Beyond T2 with three-electron density matrices: H₂PNO with its O–N–P–H1 dihedral at 120°, (6e, 6o)

The model geometry is C1, with these bond lengths in Å: N–O 1.18; P–N 1.88; P–H1 1.42; P–H2 1.42. Angles: O–N–P 116°, H1–P–N 96°, H2–P–N 92°. Dihedrals: H1–P–N–O 41°, H2–P–N–O 137°. From there the two halves turn rigidly about P–N, until the dihedral O–N–P–H1 is 120°. H is the Coulomb Hamiltonian of 6 electrons in the 6 natural orbitals of a singlet CASSCF/cc-pVDZ solution, with 13 inner orbitals kept full. This finite model is defined by its integrals in double precision, and its lower bounds say nothing about the continuum.

Orbitals (main atomic weights):
1: σ(P–H1); P 3p 48%, H1 1s 46%
2: σ(P–N); N 2p 56%, P 3p 35%
3: π(N–O); O 2p 56%, N 2p 42%
4: π*(N–O); N 2p 55%, O 2p 43%
5: σ*(P–N); P 3p 48%, N 2p 28%
6: σ*(P–H1); H1 1s 46%, P 3p 43%

The determinant Φ with occupations |222000⟩ lies at −471.1031 hartree. E is H's lowest singlet eigenvalue, in millihartree (mEh) from there, and −E will be called the correlation energy. How much of the gap that the two-electron conditions leave do the four three-electron conditions close, and which of them matter?

Energy bounds are rounded outwards (lower ones down, upper ones up). The gaps and percentages that follow come from the printed numbers.

⟨H⟩ is linear in the one- and two-electron density matrices (the moments), so its minimum under conditions that every state obeys is a lower bound, here certified in interval arithmetic. The minimizing moments are called the optimum. With annihilators a, occupations n = a†a and their total N, ⟨B†B⟩ ≥ 0 for any linear combination B of monomials aa (D), a†a† (Q) or a†a (G). For aaa (T1) or a†aa (T2), the three-electron terms cancel in ⟨B†B + BB†⟩ ≥ 0. The moments are spin-invariant, and obey the sum rules ⟨X(N − 6)⟩ = ⟨XS_z⟩ = 0 for X = 1 or a†a.

Full CI (175 singlet functions) gives a state Ψ with the leading weights |222000⟩ 0.918, |220200⟩ 0.049, |202020⟩ 0.016, |022002⟩ 0.0086, |211110⟩ 0.0032, |200220⟩ 0.0011. Ψ proves E ≤ −90.1772 and is numerically exact, so a lower bound's gap to that is its own slack. With two-electron moments alone:
conditions | E ≥ | gap | gap over −E | seconds
DQG | −94.91 | 4.7328 | 5.2% | 0.3
DQG+T1 | −90.995 | 0.8178 | 0.91% | 0.5
DQG+T1+T2 | −90.2954 | 0.1182 | 0.13% | 2.8

T1 and T2 each ask only that a sum of two squares be positive. With three-electron moments as further unknowns, each square can be held positive alone: ⟨B†B⟩ ≥ 0 for B of type aaa (D3) and a†a†a† (Q3), which add up to T1, and a†aa (E3) and a†a†a (F3), which add up to T2. The sum rules, now also with X = a†a†aa, tie the 20 electron triples to the 15 pairs. The unknowns grow from 372 to 3,067, and the new conditions are matrices of these sizes.
operators | size
D3, Q3, spin 1/2 | 70
D3, Q3, spin 3/2 | 20
E3, F3, spin 1/2 | 216
E3, F3, spin 3/2 | 90

Each line below adds some of them to DQG+T1+T2. An eigenvalue is the least value of a condition's mean square over B with coefficients of norm 1, and the last column has those below −10⁻⁵ of the conditions left out, at the optimum found. That optimum is uncertified. Its three-electron moments do not enter ⟨H⟩ and need not be unique, so one violated inequality can sometimes be mended at no cost, even where the whole condition cannot.
added | E ≥ | gap over −E | share of the DQG+T1+T2 gap closed | seconds | eigenvalues
D3 and Q3 | −90.2951 | 0.13% | 0.3% | 31 | E3 −0.00091, F3 −0.00097
E3 | −90.1840 | 0.0075% | 94% | 37 | Q3 −0.00016, F3 −0.00018
F3 | −90.1844 | 0.0080% | 94% | 36 | D3 −0.00018, E3 −0.00019
E3 and F3 | −90.1784 | 0.0013% | 99% | 39 | –
all four | −90.1784 | 0.0013% | 99% | 41 | –

With D3 and Q3, the optimum violates F3, for example on orbitals 1 [σ(P–H1)], 2 [σ(P–N)], 4 [π*(N–O)], 5 [σ*(P–N)] and 6 [σ*(P–H1)]. Take B₁ = a†₄↑a†₅↑a₄↓ and B₂ = a†₁↑a†₂↑a₆↓.
rounded mean of | Ψ | optimum
B₁†B₁ = (1−n₄↑)n₄↓(1−n₅↑) = n₄↓ − n₄↑n₄↓ − n₄↓n₅↑ + n₄↑n₄↓n₅↑ | 0.00062 | 0.00065
B₂†B₂ = (1−n₁↑)(1−n₂↑)n₆↓ | 0.00022 | 0.00019
B₁†B₂ = a†₄↓a₅↑a₄↑a†₁↑a†₂↑a₆↓ = a†₁↑a†₂↑a†₄↓a₆↓a₅↑a₄↑ | −0.00001 | −0.00049
In the last column the cross term's size exceeds the Cauchy–Schwarz limit √(0.00065×0.00019) = 0.00035. For B = B₁ + 2B₂, ⟨B†B⟩ = 0.00065 + 4×0.00019 − 4×0.00049 = −0.00055, against 0.00146 in Ψ. T2 lets this pass, because the optimum's ⟨BB†⟩ is about 3.9, which makes up for it. Imposing this 2×2 block alone gains next to nothing.

The optima can be compared with Ψ. In this selection, n with no arrow counts both spins.
rounded mean of | Ψ | all four | DQG+T1+T2 | DQG
n₁ | 1.978 | 1.978 | 1.978 | 1.976
n₂ | 1.959 | 1.959 | 1.959 | 1.954
n₃ | 1.895 | 1.894 | 1.894 | 1.891
n₄ | 0.106 | 0.106 | 0.107 | 0.110
n₅ | 0.041 | 0.041 | 0.041 | 0.046
n₆ | 0.022 | 0.022 | 0.022 | 0.023
a†₄↑a†₄↓a₃↓a₃↑ | −0.219 | −0.219 | −0.219 | −0.223
a†₅↑a†₅↓a₂↓a₂↑ | −0.131 | −0.131 | −0.131 | −0.136
a†₆↑a†₆↓a₁↓a₁↑ | −0.096 | −0.096 | −0.096 | −0.097

So −90.1784 ≤ E ≤ −90.1772. The three-electron conditions divide the gap by about 0.1182/0.0012 = 99, for 15 times the run time.